A moment bootstrap for the extended Hubbard model of polypentalene ladder

An infinite chain of C3H units is modelled by one π orbital on each of the sites A, B, C (carbon). Each cell's bonds, with the far end's cell offset in brackets, are of three types:
  α: A–C, C–B(1), with t = 2.4
  β: B–A(1), with t = 2.4
  γ: A–B, with t = 2.2
Coordination numbers are 3 for A and B, and 2 for C.

  H = Σ_bonds [−t T_ij + V q_i q_j] + Σ_sites (U/2) q_i²,

with T_ij = Σ_σ (c†_iσ c_jσ + h.c.) and q_i = n_i − 1. Here V = 1.5 and U = 6. Energies are in eV. There is n = 1 electron per site, and e is the ground-state energy per site. Which families of operators raise the lower bound on e most?

Bounds on e are rounded outwards (lower ones down, upper ones up). Gaps and percentages come from the rounded bounds.

For any operators O_a, the matrix ⟨O_a† O_b⟩ is positive semidefinite. The expectation values (moments) of a ground state averaged over the symmetries of H obey this. So the least energy of all symmetric moments that do, and that have the given density, is a lower bound, which a sum of squares certifies. Sites are named by position, so B1 is site B of cell 1. The equations of motion
  [c↑(A1), H] = −2.4 [c↑(B0) + c↑(C1)] + 6(n↓(A1) − ½) c↑(A1) − 2.2 c↑(B1) + 1.5 [q(B0) + q(B1) + q(C1)] c↑(A1),
  [c↑(C0), H] = −2.4 [c↑(A0) + c↑(B1)] + 6(n↓(C0) − ½) c↑(C0) + 1.5 [q(A0) + q(B1)] c↑(C0)
suggest which O to try.

Positive density matrices on single bonds, kept throughout, give e ≥ −5.7866. At that optimum the amplitudes g = ⟨c†_i↑ c_j↑⟩ around site A have Σg² = 3 × 0.4984² ≈ 0.745, above Pauli's limit ⟨n↑⟩(1 − ⟨n↑⟩) = 0.500 × 0.500 ≈ 0.250. Operators are taken from windows: those of radius 0 to 2, counted in bonds, around the sites A0 C0 hold 2, 5 and 10 sites. Taking as O every c_i and c†_i in the largest window gives −3.3390. That optimum has Σg² = 2 × 0.303² + 0.183² ≈ 0.217. The site is empty, spin up, spin down or doubly occupied with probabilities 0.051, 0.449, 0.449 and 0.051, for which Cauchy–Schwarz allows 0.449(√0.051 + √0.051)² ≈ 0.092, so no state has these moments. Adding b_iσ = (2n_i,−σ − 1)c_iσ gives −2.9924. With windows of radius 0, 1 and 2 this bound is −5.7866, −3.2864 and −2.9924.

Upper bounds come from trial states. Uncorrelated sites, filled at random so as to minimize just the on-site terms, have energy 0. A Hartree–Fock state in a quadrupled cell (local spins up to 0.12, hardly any net spin) gives e ≤ −2.1411. Matrix-product states of bond dimension 16, 40 and 100 give e ≤ −2.1413, −2.2295 and −2.2682. A gap is the distance from a lower bound to −2.2682, relative to the energy 2.2682 gained over the uncorrelated sites.

Each round now tries every remaining family and keeps the best. One-site operators fill the window of radius 2, and the others that of radius 1, which has 4 bonds. Here a pair i, j is a bond; a triple i, j, k is any three connected sites; l is two bonds from i; ñ_i = n_i − 1; S is the spin. Adjoints and all spin components are included. The 3-site ρ is the density matrix of the sites A0 C0 B1, B0 A1 C1, A0 B0 C0 and A0 B0 A1. A ground state also has ⟨[H, O]⟩ = 0, which is tried for number-conserving O of low degree whose equation needs no new moments. Trials above a size limit were skipped. Each entry is the rise of the rounded lower bound, in percent of the distance 0.7242 from −2.9924 to the upper bound, and 0 stands for anything under 0.05.
family | new moments at first | round 1 | round 2 | round 3 | round 4 | round 5 | round 6
{n_i, n_i², S_i, c†_i c_j} | 155 | 44.0 | 1.8 | 1.1 | 0.5 | 0.4 | 0.4
{c_i c_i, c_i c_j} | 49 | 0 | 0 | 0 | 0.1 | 0 | 0
ñ_i c_j | 110 | 52.8 | kept | kept | kept | kept | kept
S_i c_j | 118 | 17.0 | 5.2 | kept | kept | kept | kept
c†_i c_j c_j | 107 | 1.4 | 1.5 | 1.4 | 1.6 | 1.2 | kept
S_i S_j | 14 | 0 | 0 | 0 | 0 | 0 | 0
S_i b_j | 118 | 16.9 | 2.0 | 1.1 | 0.6 | 0.7 | 0.4
ñ_i b_j | 110 | 20.4 | 3.2 | 1.2 | 0.5 | 0.4 | 0.2
c†_i c_j c_k | 463 | 3.7 | 3.2 | 4.9 | kept | kept | kept
ñ_i ñ_j c_k | 392 | 0 | 0.8 | 0.2 | 0 | not tried | not tried
c_i c_j c_k | 75 | 0 | 0 | 0 | 0 | 0 | 0
S_i c_l | 183 | 0 | 0.9 | 1.0 | 1.9 | kept | kept
3-site ρ | 269 | 28.5 | 1.6 | 0.8 | 0.4 | 0.3 | 0.1
⟨[H, O]⟩ = 0 | 0 | no equations | 0.2 | 0.1 | 0.8 | 0.7 | 0.6
Most of what {n_i, n_i², S_i, c†_i c_j} offered in round 1 is also supplied by ñ_i c_j. Most of what 3-site ρ offered in round 1 is also supplied by ñ_i c_j.

In the ladder each row adds to those above it. The last columns are some uncertified means at one optimum. Sums and limits use their unrounded values.
added | moments | largest matrix | seconds for this solve alone | lower bound | gap | q_i² on A and B | q_i² on C | T_ij on α | T_ij on β | T_ij on γ | Σg² | its Cauchy–Schwarz limit
bonds only | 30 | 4 | <0.1 | −5.7866 | 155% | 0.460 | 0.460 | 1.994 | 1.994 | 1.994 | 0.745 | 0.248
c_i | 45 | 10 | <0.1 | −3.3390 | 47% | 0.102 | 0.102 | 1.211 | 1.211 | 0.730 | 0.217 | 0.092
b_i | 84 | 20 | 0.1 | −2.9924 | 32% | 0.405 | 0.405 | 1.228 | 1.153 | 0.697 | 0.208 | 0.241
ñ_i c_j | 194 | 28 | 0.2 | −2.6099 | 15% | 0.365 | 0.333 | 1.175 | 1.043 | 0.788 | 0.193 | 0.232
S_i c_j | 331 | 36 | 0.3 | −2.5721 | 13% | 0.378 | 0.343 | 1.187 | 1.062 | 0.752 | 0.194 | 0.235
c†_i c_j c_k | 837 | 60 | 2 | −2.5369 | 12% | 0.374 | 0.347 | 1.185 | 1.078 | 0.736 | 0.194 | 0.234
S_i c_l | 1067 | 70 | 4 | −2.5234 | 11% | 0.381 | 0.349 | 1.186 | 1.089 | 0.720 | 0.194 | 0.236
c†_i c_j c_j | 1190 | 78 | 5 | −2.5146 | 11% | 0.382 | 0.350 | 1.186 | 1.092 | 0.712 | 0.194 | 0.236
⟨[H, O]⟩ = 0 | 1190 | 78 | 5 | −2.5099 | 11% | 0.389 | 0.356 | 1.206 | 1.077 | 0.709 | 0.195 | 0.238
all the others at once | 2264 | 106 | 18 | −2.4996 | 10% | 0.391 | 0.358 | 1.207 | 1.082 | 0.709 | 0.196 | 0.238
A spin with three neighbours has Σ_j S_i·S_j ≥ −1.25. In the row 'ñ_i c_j', site A holds a spin with probability 0.635, which allows −0.794, yet the sum is −0.847. The later rows respect this to 0.01 at that site.

From the bound −2.5099 after round 6, leaving out c_i costs 0.2779; ñ_i c_j costs 0.2744; b_i costs 0.0701; c†_i c_j c_k costs 0.0431; S_i c_j costs 0.0334; S_i c_l costs 0.0117; c†_i c_j c_j costs 0.0086; ⟨[H, O]⟩ = 0 costs 0.0047.

The gap 0.2314 of the best bound splits among the terms of H by the difference of their uncertified means:
term | coefficient per site | mean in the bound | in the best trial state | part of the gap
q_i² on A and B | 2 | 0.3909 | 0.3901 | −0.0016
q_i² on C | 1 | 0.3576 | 0.3649 | 0.0073
T_ij on α bonds | −1.6 | 1.2074 | 1.1487 | 0.0939
q_i q_j on α bonds | 1 | −0.1787 | −0.1502 | 0.0285
T_ij on β bonds | −0.8 | 1.0819 | 0.9762 | 0.0846
q_i q_j on β bonds | 0.5 | −0.1634 | −0.1198 | 0.0218
T_ij on γ bonds | −11/15 | 0.7087 | 0.7393 | −0.0224
q_i q_j on γ bonds | 0.5 | −0.1229 | −0.0844 | 0.0193

Result: −2.4996 ≤ e ≤ −2.2682 eV, a gap of 10%. The best mean-field energy found, −2.1411, is too high by 0.1271 to 0.3585.